Boundary terms in a cluster bound for the Kondo lattice model on the chain of linked triangles at n = 2/3

Spin-½ electrons move on an infinite one-dimensional lattice with sites A, B and C in each cell. Each site i also has a localized spin ½, labelled i′. Each cell's bonds, with the far end's cell offset in brackets, are of three types:
  α (in triangles): A–B, B–C
  β (in triangles): A–C
  γ (links): C–A(1)
Coordination numbers are 3 for A and C, and 2 for B.

  H = −Σ_bonds t T_ij + Σ_sites J_K S_i·S_i′,

with T_ij = Σ_σ (c†_iσ c_jσ + h.c.), n_i = n_i↑ + n_i↓ and S_i the spin at i. Here t = 1 and J_K = 0.5. There are n = 2/3 electrons per site, or 2 per cell, and e is the ground-state energy per site.

Take the cluster A0 B0 C0 A1, with sites numbered 1 to 4 in that order. Sites are named by position, so B1 is site B of cell 1. Which equalities between the means of equivalent operators raise its lower bound on e most, starting from equal weights?

Bounds are rounded outwards (lower ones down, upper ones up). Gaps and percentages come from the printed numbers.

Averaging a ground state over the lattice's symmetries keeps its energy and gives equivalent terms equal means. The equivalent sites are A ~ C. So if a cluster operator h has the same total coefficient, for each type of term, as one cell of H − μ Σ n_i, then 3e − 2μ = ⟨h⟩, which is at least the lowest level λ of h over all sectors of particle number and Sᶻ. Each bound has its own best μ, and a cluster's means refer to a mixture of the lowest states of h with the right density. The cluster has the bonds α 12 23, β 13, γ 34. Equal weights give
  h = −(T_12 + T_13 + T_23 + T_34) + (1/3)(S_1·S_1′ + S_3·S_3′ + S_4·S_4′) + 0.5 S_2·S_2′ − μ[(2/3)(n_1 + n_3 + n_4) + n_2],
and e ≥ −1.5675 at μ ≈ −0.69. The largest sector has 346 states. Some of the means that should agree are (uncertified)
  S_1·S_1′ −0.041, S_3·S_3′ −0.031, S_4·S_4′ −0.376;
  T_12 1.230, T_23 1.132;
  n_1 0.667, n_3 0.803, n_4 0.672.

Upper bounds come from trial states. Uncorrelated sites, filled at random so as to minimize just the on-site terms, have energy −0.25. A Fermi sea among frozen local spins (hardly any net spin) gives e ≤ −1.4356. Matrix-product states of bond dimension 16, 40 and 100 give e ≤ −1.4412, −1.4422 and −1.4423. A gap is the distance from a lower bound to −1.4423, relative to the energy −0.25 + 1.4423 = 1.1923 gained over the uncorrelated sites.

If operators F and G are equivalent in the lattice, a multiple of F − G may be added to h, and the best one forces ⟨F⟩ = ⟨G⟩. We write d_i = n_i↑ n_i↓, S_ij = ½ c†_i σ c_j + h.c. (σ being the Pauli matrices) and R_kij = c†_k↑ c†_k↓ (c_i↓ c_j↑ + c_j↓ c_i↑) + h.c. For the five types of operator whose means disagree most, among simple ones on up to three orbitals, imposing just the most violated relation gives
  S_1′·S_2′ − S_2′·S_3′, with mean 0.815: e ≥ −1.5672;
  n_1 S_1′·S_2′ − n_3 S_2′·S_3′, with mean 0.622: e ≥ −1.5672;
  n_3 S_1′·S_2′ − n_1 S_2′·S_3′, with mean 0.582: e ≥ −1.5672;
  n_2 S_1′·S_2′ − n_2 S_2′·S_3′, with mean 0.465: e ≥ −1.5672;
  S_3·S_3′ − S_4·S_4′, with mean 0.345: e ≥ −1.5439.
Each step below makes such trials and keeps the best, reoptimizing all coefficients. An arrow is a translation, and ~ another symmetry.
step | F | G | their sites | ⟨F⟩, ⟨G⟩ before | both after | lower bound | its rise as a share of the starting gap
1 | S_3·S_3′ | S_4·S_4′ | C0 ~ A1 | −0.031, −0.376 | −0.061 | −1.5439 | 19%
2 | n_3 T_12 | n_1 T_23 | C0 A0 B0 ~ A0 B0 C0 | 0.721, 0.365 | 0.586 | −1.5263 | 14%
3 | n_1 S_3·S_3′ | n_3 S_1·S_1′ | A0 C0 ~ C0 A0 | −0.033, −0.173 | −0.087 | −1.5212 | 4.1%
4 | n_1 | n_4 | A0 → A1 | 0.795, 0.606 | 0.708 | −1.5146 | 5.3%
5 | S_4′·S_34 | S_3′·S_34 | A1 C0 ~ C0 A1 | −0.020, −0.121 | −0.038 | −1.5131 | 1.2%
6 | S_2′·S_23 | S_2′·S_12 | B0 C0 ~ B0 A0 | 0.010, −0.117 | −0.031 | −1.5111 | 1.6%
7 | d_3 | d_4 | C0 ~ A1 | 0.145, 0.061 | 0.143 | −1.5107 | 0.3%
8 | S_2′·S_3′ | S_1′·S_2′ | B0 C0 ~ A0 B0 | −0.075, −0.553 | −0.359 | −1.5104 | 0.2%
9 | R_312 | R_123 | C0 A0 B0 ~ A0 B0 C0 | 0.377, 0.311 | 0.342 | −1.5080 | 1.9%

At step 3 the largest mismatch, 0.719 between S_1′·S_2′ and S_2′·S_3′, would have gained 0.0009, against 0.0051 for the one kept. Steps 2, 3, 5, 6, 7, 8 and 9 bring in operators that h did not contain. Rounded to three decimals, the final certificate, at μ = −0.542, adds to h
  0.366(S_3·S_3′ − S_4·S_4′) + 0.482(n_3 T_12 − n_1 T_23) + 0.366(n_1 S_3·S_3′ − n_3 S_1·S_1′) + 0.208(n_1 − n_4) + 0.1(S_4′·S_34 − S_3′·S_34) + 0.098(S_2′·S_23 − S_2′·S_12) + 0.02(d_3 − d_4) + 0.003(S_2′·S_3′ − S_1′·S_2′) + 0.212(R_312 − R_123).
With 0, 1, 2, … electrons the lowest levels are about −0.003, −1.96, −3.440, −3.440, −3.439, −2.96, −2.27, −0.21, 3.25. The proved minimum gives e ≥ [−3.4404 − 0.542 × 2]/3 ≥ −1.5082. A separate certificate, not shown, has less rounded coefficients, and its own minimum over all particle numbers gives −1.5080.

Optimizing the weights of H's terms imposes 5 relations and gives −1.5090. Whole families (on any orbitals, primed or not), with P_ij = c†_i↑ c†_i↓ c_j↓ c_j↑ + h.c., X_ij = Σ_σ (c†_iσ c_jσ + h.c.) n_i,−σ and Y_ij = Σ_σ (c†_iσ c_jσ + h.c.)(n_i,−σ − n_j,−σ)², add to that:
family | more relations | lower bound | share of that gap closed
+ n_k S_i·S_j | 17 | −1.5061 | 4.3%
+ S_k·S_ij | 6 | −1.5063 | 4.0%
+ S_i·S_j | 6 | −1.5064 | 3.9%
+ d_k S_i·S_j | 17 | −1.5075 | 2.2%
+ n_i d_j | 4 | −1.5083 | 1.0%
+ d_i | 2 | −1.5084 | 0.9%
+ X_ij | 4 | −1.5086 | 0.6%
+ Y_ij | 1 | −1.5089 | 0.1%
+ the families on up to two orbitals together | 20 | −1.5064 | 3.9%
+ the families on up to three orbitals together | 63 | −1.5059 | 4.6%
The single families' largest mismatches at the optimized weights are n_1 S_1′·S_2′ 0.076 against n_3 S_2′·S_3′ −0.142; S_4′·S_34 −0.016 against S_3′·S_34 −0.092; S_1′·S_2′ 0.099 against S_2′·S_3′ −0.199; d_1 S_1′·S_2′ 0.014 against d_3 S_2′·S_3′ −0.025; n_4 d_3 0.055 against n_3 d_4 0.021; d_1 0.129 against d_4 0.073; X_34 0.321 against X_43 0.299; Y_23 0.736 against Y_12 0.726.
The families d_k T_ij, P_ij, n_i n_j, d_i d_j, n_k T_ij and R_kij, with six relations in all, gain next to nothing alone and have no row. The last row took 2 s from a warm start, and the nine chosen relations reach 97% of its gain over their starting point.

The gap 0.0636 of the best bound splits among the terms of H by the difference of their uncertified means:
term | coefficient per site | mean in the bound | in the best trial state | part of the gap
S_i·S_i′ on A and C | 1/3 | −0.0504 | −0.0436 | 0.0023
S_i·S_i′ on B | 1/6 | −0.0428 | −0.0439 | −0.0002
T_ij on α bonds | −2/3 | 1.1915 | 1.2248 | −0.0222
T_ij on β bonds | −1/3 | 1.1542 | 1.2200 | −0.0219
T_ij on γ bonds | −1/3 | 0.9084 | 0.5921 | 0.1054
These approximate parts add up to 0.0634.

Result: −1.5059 ≤ e ≤ −1.4423, a gap of 5.3%. The lower bound comes from adding the families on up to three orbitals together, by a separate certificate that is not shown.